Six protons and six neutrons in the 0g9/2 shell with a Gaussian force: bounds on the lowest T = 0 level

Six protons and six neutrons occupy one j = 9/2 orbit, a finite basis of 20 states, as in the simplest model of ⁹²Pd on a ⁸⁰Zr core. In MeV,
H = −2 n₀ − 1.53 n₁ − 1.62 n₂ − 1.55 n₃ − 1.08 n₄ − 1.57 n₅ − 0.67 n₆ − 1.79 n₇ − 0.34 n₈ − 3.09 n₉,
where n_J counts the pairs of angular momentum J = 0, …, 9 (isospin 1 for even J, 0 for odd). The pair energies come, scaled and rounded, from an attraction ∝ exp(−r²/μ²) that acts only in even partial waves, with μ = 2 in units of the oscillator length. Bound E, the lowest of the 782 levels with isospin T = 0 and any total spin I.

Bounds are rounded outwards (lower ones down, upper ones up), and the certificate's collected terms down. Gaps and percentages come from the printed numbers.

⟨H⟩ depends only on the mean n_J ≥ 0, so minimizing it under any conditions that every state obeys bounds E from below. There are 12·11/2 = 66 pairs, so E ≥ 66·(−3.09) = −203.94. Written as a sum over pairs, T² fixes Y = n₀ + n₂ + n₄ + n₆ + n₈ at T(T + 1)/2 + 3·12·10/8 = 45. These sum rules give −154.89, at n₀ = 45 and n₉ = 21.

The square of the rank-k multipole operator (k = 1, …, 9) can't be negative. Recoupled into pairs, it is G_k = 12 + 2 Σ R_k(J) n_J ≥ 0, with R_k(J) = −10(−1)^J{9/2 9/2 J; 9/2 9/2 k} (a 6j symbol). The isovector one (k ≥ 1) is G′_k = 36 + 2 (Σ_(J even) − 3 Σ_(J odd)) R_k(J) n_J ≥ 0. The eight holes form pairs too. In a channel of w = 2J + 1 (singlet) or 3(2J + 1) (triplet) states, reordering the operators counts h_J = n_J + w(1 − 2·12/20) ≥ 0 of them, so n₀ ≥ 3/5, n₁ ≥ 3/5, n₂ ≥ 3, n₃ ≥ 7/5, n₄ ≥ 27/5, n₅ ≥ 11/5, n₆ ≥ 39/5, n₇ ≥ 3, n₈ ≥ 51/5 and n₉ ≥ 19/5. The SO(5) quasi-spin Casimir gives n₀ = [(12 − v)(14 − v)/4 + t(t + 1)]/10 at seniority v and reduced isospin t. State counting allows (v, t) = (0, 0), (2, 1), (4, 2), (4, 0), (6, 1) and (8, 0), with n₀ = 21/5, 16/5, 13/5, 2, 7/5 and 3/5, so n₀ ≤ 21/5.

Of these 29 inequalities the minimum violates 19. Each step imposes the violated one that raises the bound most. Only the closest runners-up are named, and bounds come from the unrounded minima.
1. G₉ = 12 − (92378 n₀ − 75582 n₁ + 50388 n₂ − 27132 n₃ + 11628 n₄ − 3876 n₅ + 969 n₆ − 171 n₇ + 19 n₈ − n₉)/46189 is −78.0 there. Imposing G₉ ≥ 0 gives E ≥ −113.93, at n₂ ≈ 0.801, n₄ ≈ 44.20 and n₉ = 21. In its place, G′₉ (which was −54) would give −129.37, G₁ (which was −44) would give −129.99 and G′₁ (which was −157) would give −131.92.
2. G₈ = 12 + (4862 n₀ − 2210 n₁ − 884 n₂ + 2380 n₃ − 2108 n₄ + 1156 n₅ − 425 n₆ + 103 n₇ − 15 n₈ + n₉)/2431 is −26.6 there. Imposing G₈ ≥ 0 gives E ≥ −106.87, at n₀ ≈ 3.58, n₄ ≈ 17.22, n₆ ≈ 24.20 and n₉ = 21. In its place, G′₁ (which was −121) would give −107.50, G′₂ (which was −30) would give −107.56 and n₈ ≥ 51/5 would give −108.03.
3. G′₂ = 36 + (66 n₀ − 174 n₁ + 43 n₂ − 69 n₃ + n₄ + 57 n₅ − 32 n₆ + 96 n₇ − 12 n₈ − 108 n₉)/33 is −48.5 there. Imposing G′₂ ≥ 0 gives E ≥ −96.84, at n₀ ≈ 13.93, n₁ ≈ 14.46, n₄ ≈ 31.07, n₇ ≈ 5.31 and n₉ ≈ 1.23. In its place, n₇ ≥ 3 would give −103.01.
4. G₇ = 12 − (43758 n₀ − 5746 n₁ − 21216 n₂ + 11424 n₃ + 11288 n₄ − 19176 n₅ + 12597 n₆ − 4603 n₇ + 927 n₈ − 81 n₉)/21879 is −27.0 there. Imposing G₇ ≥ 0 gives E ≥ −95.27, at n₀ ≈ 0.526, n₂ ≈ 8.11, n₄ ≈ 5.92, n₆ ≈ 30.45, n₇ ≈ 8.16 and n₉ ≈ 12.84. In its place, n₈ ≥ 51/5 would give −95.76.
5. G′₁ = 36 − (198 n₀ − 570 n₁ + 174 n₂ − 450 n₃ + 118 n₄ − 234 n₅ + 30 n₆ + 78 n₇ − 90 n₈ + 486 n₉)/99 is −65 there. Imposing G′₁ ≥ 0 gives E ≥ −94.70, at n₀ ≈ 5.15, n₁ ≈ 7.98, n₂ ≈ 11.08, n₄ ≈ 9.07, n₆ ≈ 19.70, n₇ ≈ 6.92 and n₉ ≈ 6.10. In its place, n₈ ≥ 51/5 would give −94.72.
6. G₁ = 12 − (198 n₀ + 190 n₁ + 174 n₂ + 150 n₃ + 118 n₄ + 78 n₅ + 30 n₆ − 26 n₇ − 90 n₈ − 162 n₉)/99 is −38.1 there. Imposing G₁ ≥ 0 gives E ≥ −91.65, at n₀ ≈ 2.15, n₁ ≈ 6.16, n₂ ≈ 14.88, n₄ ≈ 6.17, n₇ ≈ 4.71, n₈ ≈ 21.79 and n₉ ≈ 10.13. In its place, G′₉ (which was −28) would give −93.91.
7. G₃ = 12 − (6006 n₀ + 4550 n₁ + 2093 n₂ − 555 n₃ − 2429 n₄ − 2709 n₅ − 1120 n₆ + 1568 n₇ + 2940 n₈ − 1764 n₉)/3003 is −25 there. Imposing G₃ ≥ 0 gives E ≥ −90.51, at n₁ ≈ 1.73, n₂ ≈ 13.39, n₃ ≈ 3.74, n₄ ≈ 11.04, n₅ ≈ 4.29, n₈ ≈ 20.57 and n₉ ≈ 11.23. In its place, n₆ ≥ 39/5 would give −90.64.
8. Imposing n₇ ≥ 3 gives E ≥ −89.37, at n₀ ≈ 3.07, n₁ ≈ 0.465, n₂ ≈ 6.28, n₃ ≈ 7.17, n₄ ≈ 15.81, n₇ = 3, n₈ ≈ 19.83 and n₉ ≈ 10.37. In its place, n₆ ≥ 39/5 would give −89.71.
9. Imposing n₅ ≥ 11/5 gives E ≥ −88.80, at n₀ ≈ 3.90, n₁ ≈ 1.45, n₂ ≈ 4.69, n₃ ≈ 4.37, n₄ ≈ 16.68, n₅ = 11/5, n₇ = 3, n₈ ≈ 19.73 and n₉ ≈ 9.99. In its place, G₄ (which was −13) would give −88.80.
10. Imposing n₆ ≥ 39/5 gives E ≥ −88.47, at n₀ ≈ 3.90, n₁ ≈ 1.45, n₂ ≈ 5.95, n₃ ≈ 4.37, n₄ ≈ 10.58, n₅ = 11/5, n₆ = 39/5, n₇ = 3, n₈ ≈ 16.76 and n₉ ≈ 9.99. In its place, G₄ (which was −8.6) would give −88.59.
Now all 29 hold, and G₈ and G′₂ are no longer tight. For a certificate, subtract the conditions with rounded multipliers, collect terms, and give all 66 pairs the lowest coefficient:
H ≥ H − 0.0664 G₉ − 0.003928 G₇ − 0.2415 G′₁ − 0.2286 G₁ − 0.1489 G₃ − 0.7828 h₇ − 0.2618 h₅ − 0.04196 h₆ − 1.745 (Y − 45)
≥ 67.7087 − 2.3664 n₀ − 2.3659 n₁ − 2.3664 n₂ − 2.3659 n₃ − 2.3664 n₄ − 2.3659 n₅ − 2.3664 n₆ − 2.3659 n₇ − 2.3664 n₈ − 2.3661 n₉
≥ 67.7087 − 66·2.3664 ≥ −88.48. The unrounded certificate, which isn't printed, proves the stronger −88.47.
Leaving out one group at a time, the linear program falls to −95.57 without the G′_k, to −92.58 without the odd-rank G_k and to −89.32 without the hole pairs, and can spare seniority or the even-rank G_k.

Trial states in this sector bound E from above. The one of seniority 0, with n_J ≈ 4.20, 1.15, 4.64, 2.67, 8.35, 4.20, 12.05, 5.73, 15.76, 7.25, gives E ≤ −83.51. The best T = 0 vector in 2,592 determinants (0.3 s), with n_J ≈ 2.92, 1.76, 6.34, 2.88, 9.92, 3.36, 9.71, 4.21, 16.11, 8.79, gives E ≤ −85.94. The best vector's excess of 2.54 MeV over −88.48 comes from the certificate's terms (multiplier times value in the unrounded state), led by 0.7828·1.21 for h₇ (37%), 0.2415·3.56 for G′₁ (34%), 0.2618·1.16 for h₅ (12%), 0.1489·1.48 for G₃ (9%) and 0.0664·1.40 for G₉ (4%).

For O of the form a†a†a† (T1) or a†a†a (T2), the three-body terms of O†O + OO† ≥ 0 cancel, which leaves 49 matrix conditions on the n_J, of size ≤ 10. Step 10 violates 27, above all T2 at rank 13/2 and isospin 1/2. That one implies −41 n₀ − 18 n₁ + 43 n₂ − 24 n₃ − 10 n₄ + 70 n₅ − 14 n₆ + 70 n₇ + 2 n₈ − 30 n₉ ≥ 0, where step 10 has −152, and this cut alone gives −88.45. With all 49, a minimum (uncertified) has n_J ≈ 3.22, 1.70, 6.11, 2.88, 10.13, 3.39, 9.28, 4.16, 16.26, 8.86.
conditions | E ≥ | gap | time
sum rules | −154.89 | 1066% | <1 ms
linear program | −88.47 | 39% | 3 ms
+ T1 | −87.83 | 29% | 30 ms
+ T2 | −86.26 | 4.9% | 70 ms
Gaps to the upper bound are shares of the 6.47 MeV of binding below −79.47, the mean energy of all T = 0 states. So −86.26 ≤ E ≤ −85.94 MeV, with the lower bound from the T2 row, whose own certificate isn't printed.

For 12 nucleons, each isospin has its own value of Y, and so its own two lower bounds and upper bound:
T | levels | linear program | + T1, T2 | E ≤
0 | 782 | −88.47 | −86.26 | −85.94
1 | 1,204 | −86.71 | −84.74 | −83.23
2 | 518 | −83.23 | −80.99 | −79.91
3 | 83 | −77.68 | −75.31 | −72.90
4 | 5 | −66.93 | −66.84 | −66.82
This proves that T = 0 lies lowest, by at least 1.20 MeV.